Local energies for the spin-3/2 XXZ model on a trigonal bipyramid

The bonds ⟨ij⟩ are 1–2, 1–3, 1–4, 1–5, 2–3, 2–4, 2–5, 3–4, 3–5. H = Σ J [Δ SᵢᶻSⱼᶻ − SᵢˣSⱼˣ − SᵢʸSⱼʸ], in the sector whose total Sᶻ is N below its maximum. Enclose the lowest eigenvalue E₀ for
  (a) N = 2; J = 4; Δ = 1
  (b) N = 2; J = 16 on 1–2, 1–3, 2–3 and 4 elsewhere; Δ = 1
  (c) N = 2; J = 4; Δ = 4

Bounds are rounded outwards (lower ones down, upper ones up). Percentages come from the rounded numbers as printed.

(a) Label each site by its number m of steps down from Sᶻ = 3/2, and write each coefficient as ψ times the root of the product of the binomial coefficients C(3, m). No off-diagonal element is positive, so by Perron–Frobenius some ground state is nonnegative and has every symmetry. Up to the site permutations (1 2 3), (1 2) and (4 5), the amplitudes (with their weights) are ψ₁ on 20000 (9), ψ₂ on 11000 (27), ψ₃ on 10010 (54), ψ₄ on 00020 (6), ψ₅ on 00011 (9). The weight w counts the configurations that share an amplitude, times that product. H is symmetric for the squared norm Σ wψ², and ⟨H⟩ = Σ wψ(Hψ)/Σ wψ². On the amplitudes, H acts as
  (Hψ)₁ = 33ψ₁ − 24ψ₂ − 24ψ₃
  (Hψ)₂ = −8ψ₁ + 25ψ₂ − 24ψ₃
  (Hψ)₃ = −4ψ₁ − 12ψ₂ + 31ψ₃ − 4ψ₄ − 6ψ₅
  (Hψ)₄ = −36ψ₃ + 45ψ₄
  (Hψ)₅ = −36ψ₃ + 45ψ₅
The row sums are −15, −7, 5, 9, 9, so E₀ ≥ −15 (Gershgorin).

For any positive ψ, the lowest level is a weighted average of the entry-by-entry ratios Hψ/ψ, as the overlap of ψ with that nonnegative ground state shows. So the least ratio is a lower bound (Barta), while ⟨H⟩ is an upper bound. ψ = (5, 4, 3, 3, 3) gives Hψ = (−3, −12, −5, 27, 27), with ratios of about −0.6, −3, −1.67, 9, 9. The least gives E₀ ≥ −3, and ⟨H⟩ = (−135 − 1296 − 810 + 486 + 729)/(225 + 432 + 486 + 54 + 81) = −57/71 ≤ −0.8028.

ψ = (16, 13, 9, 7, 7) gives Hψ = (0, −19, −11, −9, −9), with ratios of about 0, −1.46, −1.22, −1.29, −1.29. The least gives E₀ ≥ −19/13 ≥ −1.4616, and ⟨H⟩ = (−6669 − 5346 − 378 − 567)/(2304 + 4563 + 4374 + 294 + 441) = −540/499 ≤ −1.0821.

ψ = (81, 68, 47, 37, 37) gives Hψ = (−87, −76, −53, −27, −27), with ratios of about −1.07, −1.12, −1.13, −0.73, −0.73. The least gives E₀ ≥ −53/47 ≥ −1.1277, and ⟨H⟩ = (−63423 − 139536 − 134514 − 5994 − 8991)/(59049 + 124848 + 119286 + 8214 + 12321) ≤ −1.0887.

Hence −1.1277 ≤ E₀ ≤ −1.0887, a gap of 0.11% of the trial energy's depth below the best unsymmetrized configuration (at 33). Numerically (uncertified) E₀ ≈ −1.0890, so the lower bound has over 99% of the slack.

(b) Now
  (Hψ)₁ = 42ψ₁ − 96ψ₂ − 24ψ₃
  (Hψ)₂ = −32ψ₁ + 10ψ₂ − 24ψ₃
  (Hψ)₃ = −4ψ₁ − 12ψ₂ + 40ψ₃ − 4ψ₄ − 6ψ₅
  (Hψ)₄ = −36ψ₃ + 126ψ₄
  (Hψ)₅ = −36ψ₃ + 126ψ₅
The row sums are −78, −46, 14, 90, 90, so E₀ ≥ −78.

ψ = (5, 4, 1, 1, 1) gives Hψ = (−198, −144, −38, 90, 90), with ratios −39.6, −36, −38, 90, 90. The least gives E₀ ≥ −198/5 = −39.6, and ⟨H⟩ = (−8910 − 15552 − 2052 + 540 + 810)/(225 + 432 + 54 + 6 + 9) = −4194/121 ≤ −34.6611.

ψ = (9, 7, 2, 1, 1) gives Hψ = (−342, −266, −50, 54, 54), with ratios −38, −38, −25, 54, 54. The least gives E₀ ≥ −38, and ⟨H⟩ = (−27702 − 50274 − 5400 + 324 + 486)/(729 + 1323 + 216 + 6 + 9) ≤ −36.1655.

ψ = (67, 52, 12, 3, 3) gives Hψ = (−2466, −1912, −442, −54, −54), with ratios of about −36.81, −36.77, −36.83, −18, −18. The least gives E₀ ≥ −221/6 ≥ −36.8334, and ⟨H⟩ = (−1486998 − 2684448 − 286416 − 972 − 1458)/(40401 + 73008 + 7776 + 54 + 81) ≤ −36.7646.

Hence −36.8334 ≤ E₀ ≤ −36.7646, a gap of 0.087% of the trial energy's depth below the best unsymmetrized configuration (at 42). Numerically E₀ ≈ −36.7671, so the lower bound has 96% of the slack.

(c) Now
  (Hψ)₁ = 132ψ₁ − 24ψ₂ − 24ψ₃
  (Hψ)₂ = −8ψ₁ + 136ψ₂ − 24ψ₃
  (Hψ)₃ = −4ψ₁ − 12ψ₂ + 160ψ₃ − 4ψ₄ − 6ψ₅
  (Hψ)₄ = −36ψ₃ + 180ψ₄
  (Hψ)₅ = −36ψ₃ + 180ψ₅
The row sums are 84, 104, 134, 144, 144, so E₀ ≥ 84.

ψ = (3, 2, 1, 1, 1) gives Hψ = (324, 224, 114, 144, 144), with ratios 108, 112, 114, 144, 144. The least gives E₀ ≥ 108, and ⟨H⟩ = (8748 + 12096 + 6156 + 864 + 1296)/(81 + 108 + 54 + 6 + 9) = 4860/43 ≤ 113.0233.

ψ = (19, 11, 5, 3, 3) gives Hψ = (2124, 1224, 562, 360, 360), with ratios of about 111.79, 111.27, 112.4, 120, 120. The least gives E₀ ≥ 1224/11 ≥ 111.2727, and ⟨H⟩ = (363204 + 363528 + 151740 + 6480 + 9720)/(3249 + 3267 + 1350 + 54 + 81) ≤ 111.8201.

ψ = (58, 34, 15, 8, 8) gives Hψ = (6480, 3800, 1680, 900, 900), with ratios of about 111.72, 111.76, 112, 112.5, 112.5. The least gives E₀ ≥ 3240/29 ≥ 111.7241, and ⟨H⟩ = (3382560 + 3488400 + 1360800 + 43200 + 64800)/(30276 + 31212 + 12150 + 384 + 576) ≤ 111.7961.

Hence 111.7241 ≤ E₀ ≤ 111.7961, a gap of 0.36% of the trial energy's depth below the best unsymmetrized configuration (at 132). Numerically E₀ ≈ 111.7957, so the lower bound has over 99% of the slack.